Euler–Rayleigh sums for a confined well on the line

(a) A particle on the line is kept in |x| < 1, with ∂ψ/∂n = −4ψ at |x| = 1. It has H = p² − λv, with ħ = 1 and v = 1 − x². Enclose the coupling λ₁ above which it has a negative level. Also bound the next such coupling λ₂ with the same symmetry.
(b) Enclose the coupling λ₁ above which it has a negative level among odd states. The rest is as in (a).

Bounds are rounded outwards (lower ones down, upper ones up). Gaps and percentages come from the rounded numbers as printed.

(a) The lowest state f is even, so work on 0 < x < 1. The wall sets f′(1) = −4f(1). The regular solution of −f″ = λvf is Σ(−λ)ᵏfₖ, with f₀ = 1, and each xⁿ in vfₖ puts xⁿ⁺²/((n + 1)(n + 2)) into fₖ₊₁. With cₖ = fₖ(1) + fₖ′(1)/4, Σ(−λ)ᵏcₖ is entire of order ½ and equals Π(1 − λ/λⱼ). Newton's identities give sₖ = Σλⱼ⁻ᵏ, and sₖ^(−1/k) < λ₁ < sₖ₋₁/sₖ.

Order 1:
  f₁ = x²/2 − x⁴/12
  c₁ = 3/4 − 1/6 = 7/12
  s₁ = c₁ = 7/12
so λ₁ ≥ 1.714.

Order 2:
  f₂ = x⁴/24 − 7x⁶/360 + x⁸/672
  c₂ = 1/12 − 7/144 + 1/224 = 79/2016
  s₂ = c₁s₁ − 2c₂ = 49/144 − 79/1008 = 11/42
so λ₁ ≥ 1.954 and λ₁ ≤ 2.2273.

Order 3:
  f₃ = x⁶/720 − 11x⁸/10080 + 211x¹⁰/907200 − x¹²/88704
  c₃ = 1/288 − 11/3360 + 211/259200 − 1/22176 = 19307/19958400
  s₃ = c₁s₂ − c₂s₁ + 3c₃ = 11/72 − 79/3456 + 19307/6652800 = 18409/138600
so λ₁ ≥ 1.95994 and λ₁ ≤ 1.97187.

So 1.95994 ≤ λ₁ ≤ 1.97187, a gap of 0.61% of λ₁ itself. Numerically (uncertified) λ₁ ≈ 1.960228. On the same scale the lower bounds 1.71400, 1.95400 and 1.95994 miss it by 13%, 0.32% and 0.015%, and the upper bounds 2.22730 and 1.97187 by 14% and 0.59%.

Removing the first term from s₂, which works best, gives λ₂ ≥ (11/42 − 1/1.97187²)^(−1/2) ≥ 14.5, against about 26.3 (uncertified).

(b) Writing ψ = xf(|x|) makes f a radial function in 3 dimensions, with ∇²f = f″ + 2f′/x and weight x². Below, x stands for |x|. The wall sets f′(1) = −5f(1). The regular solution of −∇²f = λvf is Σ(−λ)ᵏfₖ, with f₀ = 1, and each xⁿ in vfₖ puts xⁿ⁺²/((n + 2)(n + 3)) into fₖ₊₁. With cₖ = fₖ(1) + fₖ′(1)/5, Σ(−λ)ᵏcₖ is entire of order ½ and equals Π(1 − λ/λⱼ).

Order 1:
  f₁ = x²/6 − x⁴/20
  c₁ = 7/30 − 9/100 = 43/300
  s₁ = c₁ = 43/300
so λ₁ ≥ 6.97.

Order 2:
  f₂ = x⁴/120 − 13x⁶/2520 + x⁸/1440
  c₂ = 3/200 − 143/12600 + 13/7200 = 11/2016
  s₂ = c₁s₁ − 2c₂ = 1849/90000 − 11/1008 = 1517/157500
so λ₁ ≥ 10.18 and λ₁ ≤ 14.89.

Order 3:
  f₃ = x⁶/5040 − 17x⁸/90720 + 59x¹⁰/1108800 − x¹²/224640
  c₃ = 11/25200 − 221/453600 + 59/369600 − 17/1123200 = 4867/51891840
  s₃ = c₁s₂ − c₂s₁ + 3c₃ = 65231/47250000 − 473/604800 + 4867/17297280 = 495409/563062500
so λ₁ ≥ 10.435 and λ₁ ≤ 10.948.

So 10.435 ≤ λ₁ ≤ 10.948, a gap of 4.9% of λ₁ itself. Numerically (uncertified) λ₁ ≈ 10.4711. On the same scale the lower bounds 6.970, 10.180 and 10.435 miss it by 33%, 2.8% and 0.34%, and the upper bounds 14.890 and 10.948 by 42% and 4.6%.

Removing the first term from s₂, which works best, gives λ₂ ≥ (1517/157500 − 1/10.948²)^(−1/2) ≥ 27.8, against about 49.8 (uncertified).